Temple's bound for H₆⁵⁺ as a piece of the simple cubic lattice

Nuclei 1–6, each of charge 1, are fixed at (0,1,1), (1,0,1), (1,1,1), (2,1,0), (2,1,1) and (3,1,1), in units of 2. An electron in ℝ³, at distances r₁, …, r₆ from them, has H = −½Δ − 1/r₁ − … − 1/r₆ in atomic units. We enclose its ground energy E from a trial function's mean ⟨H⟩ and variance σ².

Bounds are rounded outwards (lower ones down, upper ones up), and gaps come from the printed numbers. Each basis's ⟨H⟩ and Eckart's numerator are rounded up, and ρ and Eckart's denominator down.

The point group C₂ makes the sites within {1,6}, {2,4} and {3,5} equivalent. The distances, which the sums use unrounded, are
site | to 1 | to 2 | to 3 | to 4 | to 5 | to 6 | others' charge/distance, summed | ⟨H⟩ in its 1s orbital
1 | 0 | 2.83 | 2 | 4.47 | 4 | 6 | 1.49 | −1.96
2 | 2.83 | 0 | 2 | 3.46 | 2.83 | 4.47 | 1.72 | −2.18
3 | 2 | 2 | 0 | 2.83 | 2 | 4 | 2.10 | −2.52

The ground state has no node, so the group leaves it unchanged, and all trial functions below are invariant too. If ρ is at most the next level of that symmetry, then ⟨(H−E)(H−ρ)⟩ ≥ 0, so E ≥ ⟨H⟩ − σ²/(ρ − ⟨H⟩) once ⟨H⟩ < ρ. Birman–Schwinger with N Sturmian shells on each of the 6 sites and a bounded tail certifies these floors under the first three such levels:
N | lowest | second | third | time
2 | −3.71 | −3.56 | −3.52 | 20 ms
4 | −2.83 | −2.24 | −2.18 | 20 ms
6 | −2.76 | −2.05 | −1.97 | 70 ms
8 | −2.75 | −2.02 | −1.92 | 0.4 s
10 | −2.739 | −2.010 | −1.904 | 1.5 s
So take ρ = −2.01.

As a first trial function u, add up
e^(−0.6rᵢ²) + e^(−4rᵢ²) for i = 1,6;
3e^(−0.6rᵢ²) + 2e^(−4rᵢ²) for i = 2,4;
e^(−0.12rᵢ²) + 10e^(−0.6rᵢ²) + 5e^(−4rᵢ²) for i = 3,5.
With T = −½Δ and V = T − H, normalized u has ⟨T⟩ = 0.537, ⟨V⟩ = 3.230, ‖Tu‖² = 0.976, 2⟨Tu,Vu⟩ = 5.013 and ⟨V²⟩ = 11.626. So ⟨H⟩ is in [−2.693, −2.692] and σ² = ‖Hu‖² − ⟨H⟩² ≈ 0.976 − 5.013 + 11.626 − 7.252, from unrounded integrals, is at most 0.337, which gives E ≥ −2.693 − 0.337/0.682 ≥ −3.19.

Now give each site Gaussians with exponents 0.03×2.5ʲ, j = 0–31 for s, 1–10 for p, 1–6 for d and 2–4 for f, and keep their combinations of that symmetry; the interval integrals take 8.2 s. Temple uses the Ritz vector, and Lehmann's bound is Temple's maximized over the basis, which grows in j or in angular momentum, whichever gives the smaller σ². The split is the percentage of σ² within 0.1 of a site, from 0.1 to 1, and beyond 1 (uncertified).
basis | size | ⟨H⟩ | σ² ≤ | split | Temple | Lehmann | its gap/(−E)
s, j≤3 | 12 | −2.660 | 0.492 | 34/53/13 | −3.42 | −3.33 | 25%
s, j≤6 | 21 | −2.709 | 0.300 | 73/18/9 | −3.14 | −3.08 | 14%
s, j≤10 | 33 | −2.711 | 0.0955 | 52/22/26 | −2.85 | −2.84 | 4.7%
sp, j≤10 | 123 | −2.7335 | 0.0512 | 91/5/4 | −2.805 | −2.799 | 2.4%
sp, j≤15 | 138 | −2.7335 | 0.00908 | 56/21/23 | −2.747 | −2.746 | 0.46%
sp, j≤20 | 153 | −2.73353 | 0.00458 | 13/41/46 | −2.7399 | −2.7391 | 0.20%
spd, j≤20 | 243 | −2.734339 | 0.000687 | 74/10/16 | −2.73529 | −2.73524 | 0.033%
spd, j≤25 | 258 | −2.734339 | 0.000246 | 26/29/45 | −2.73468 | −2.73462 | 0.010%
spdf, j≤25 | 321 | −2.734359 | 8.89×10⁻⁵ | 65/20/15 | −2.73449 | −2.73447 | 0.0041%
spdf, j≤31 | 339 | −2.7343595 | 4.07×10⁻⁵ | 24/43/33 | −2.734416 | −2.734396 | 0.0013%
In the last row Temple's bound is 4.07×10⁻⁵/0.724 ≈ 5.6×10⁻⁵ under ⟨H⟩, and beats the Sturmian floor −2.739.

Raising the top exponent from 286 to 27940 divides σ² by 5.6 and lifts Temple's bound by 0.058, while the unrounded ⟨H⟩ moves by 6×10⁻⁶. A missing cusp costs variance in proportion to (charge × ψ)² at the site. The best ψ has |ψ| = 0.083 at {1,6}, |ψ| = 0.18 at {2,4} and |ψ| = 0.44 at {3,5}, which, counting every site, predicts shares of 3%, 14% and 83%; within 0.1 of the sites, the row sp, j≤10 has 3%, 15% and 82%.

Leaving out some of the 339 functions moves the two unrounded bounds as follows:
left out | ⟨H⟩ rises by | Lehmann falls by
j>10 | 6.2×10⁻⁶ | 0.060
exponents up to 0.075 | 1.2×10⁻⁷ | 9.7×10⁻⁷
p | 0.00095 | 0.0075
d | 0.00053 | 0.0030
f | 2.0×10⁻⁵ | 0.00016
those on {1,6} | 0.0014 | 0.0025
those on {2,4} | 0.0076 | 0.0054
those on {3,5} | 0.049 | 0.077

The second level's floor from N = 2, −3.56, is under E itself and can't serve as ρ. With ρ = −2.24 from N = 4, Temple's last gap would be 8.2×10⁻⁵ in place of 5.6×10⁻⁵. Ignoring symmetry, ρ couldn't exceed the first excited level, about −2.372 (uncertified), which would widen the gap at least 1.9-fold. Lehmann's method with two levels under ρ = −1.91 gives E ≥ −2.734392. Its floor for the second level of this symmetry, with the second Ritz value, puts that level in [−2.00167, −2.00129], which is [0.73268, 0.73311] above E. By Eckart's inequality, at most (⟨H⟩ − E)/(ρ − E) ≤ 3.3×10⁻⁵/0.724 ≤ 4.6×10⁻⁵ of the last Ritz vector's squared norm lies outside the true state. Altogether −2.734392 ≤ E ≤ −2.7343595.